Anticommutation bounds for the Kitaev model in a field on a ring of 10

With Pauli matrices X, Y, Z on 10 sites, H is the sum of
3XᵢXⱼ on i–j = 1–2, 6–7, 9–10
3YᵢYⱼ on i–j = 3–4, 5–6, 8–9
ZᵢZⱼ on i–j = 1–10, 2–3, 4–5, 7–8
−Zᵢ on every site
Bound its lowest eigenvalue E₀.

Bounds, including those on the stars' eigenvalues, are rounded outwards (lower ones down, upper ones up). Percentages come from the printed bounds.

The 20 terms alone give E₀ ≥ −6×3 − 14×1 = −32. If strings P anticommute in pairs, (Σ cP)² = Σ c². Split H into such groups, and add up their minima:
  3X₁X₂ − Z₁ ≥ −√10
  3X₆X₇ + 3Y₅Y₆ − Z₆ ≥ −√19
  3X₉X₁₀ + 3Y₈Y₉ − Z₉ ≥ −√19
  3Y₃Y₄ − Z₃ ≥ −√10
  the 10 terms left, one by one, ≥ −10
So E₀ ≥ −2×√10 − 2×√19 − 10×1 ≥ −25.043.

Halving some terms between two groups does better:
  1.5X₁X₂ − Z₁ ≥ −√3.25
  1.5X₁X₂ − Z₂ ≥ −√3.25
  1.5X₆X₇ + 1.5Y₅Y₆ − Z₆ ≥ −√5.5
  1.5X₆X₇ + Z₇Z₈ ≥ −√3.25
  1.5X₉X₁₀ + 1.5Y₈Y₉ − Z₉ ≥ −√5.5
  1.5X₉X₁₀ + Z₁Z₁₀ ≥ −√3.25
  1.5Y₃Y₄ + Z₂Z₃ ≥ −√3.25
  1.5Y₃Y₄ + Z₄Z₅ ≥ −√3.25
  1.5Y₅Y₆ − Z₅ ≥ −√3.25
  1.5Y₈Y₉ − Z₈ ≥ −√3.25
  the 4 terms left, one by one, ≥ −4
So E₀ ≥ −8×√3.25 − 2×√5.5 − 4×1 ≥ −23.113.

Or split H into stars, each with the field on a site and half of each of its bonds. Their lowest eigenvalues are at least −2.122 for {1…5,7,8,10} and −2.346 for {6,9}, so E₀ ≥ −21.668.

From above, take a stabilizer state with Z₅ = Z₁₀ = +1 and X₁X₂ = X₆X₇ = Y₃Y₄ = Y₈Y₉ = −1. The other 14 terms average 0, as each anticommutes with one of these (X₉X₁₀ with Z₁₀, Y₅Y₆ with Z₅, Z₁Z₁₀ with X₁X₂, Z₂Z₃ with X₁X₂, Z₄Z₅ with Y₃Y₄, Z₇Z₈ with X₆X₇, Z₁ with X₁X₂, Z₂ with X₁X₂, …). So E₀ ≤ −4×3 − 2×1 = −14.

Diagonalization certifies −17.51319 ≤ E₀ ≤ −17.51318. Relative to that upper bound, the groups are 32% off, the stars 24% and the stabilizer state 20%. A moment bound minimizes ⟨H⟩ requiring only ⟨O†O⟩ ≥ 0, for O in the span of 1 and:
  the 30 single Paulis (71 moments after symmetry): E₀ ≥ −23.000, 31% off
  the 20 terms, knowing only which anticommute (Lovász): E₀ ≥ −21.620, 23% off
  the terms, with their true products (176 moments): E₀ ≥ −17.995, 2.8% off
  + all strings on a site or bond (496 moments, 0.1 s): E₀ ≥ −17.615, 0.58% off
  + products of touching terms (593 moments, 0.2 s): E₀ ≥ −17.528, 0.085% off
  + products of any two terms (2940 moments, 10 s): E₀ ≥ −17.51319, <0.001% off

Uncertified means of each type of term:
term | Lovász | last relaxation | a ground state
XX | −0.664 | −0.758 | −0.758
YY | −0.664 | −0.758 | −0.758
ZZ | −0.744 | 0.126 | 0.126
Z | 0.668 | 0.437 | 0.437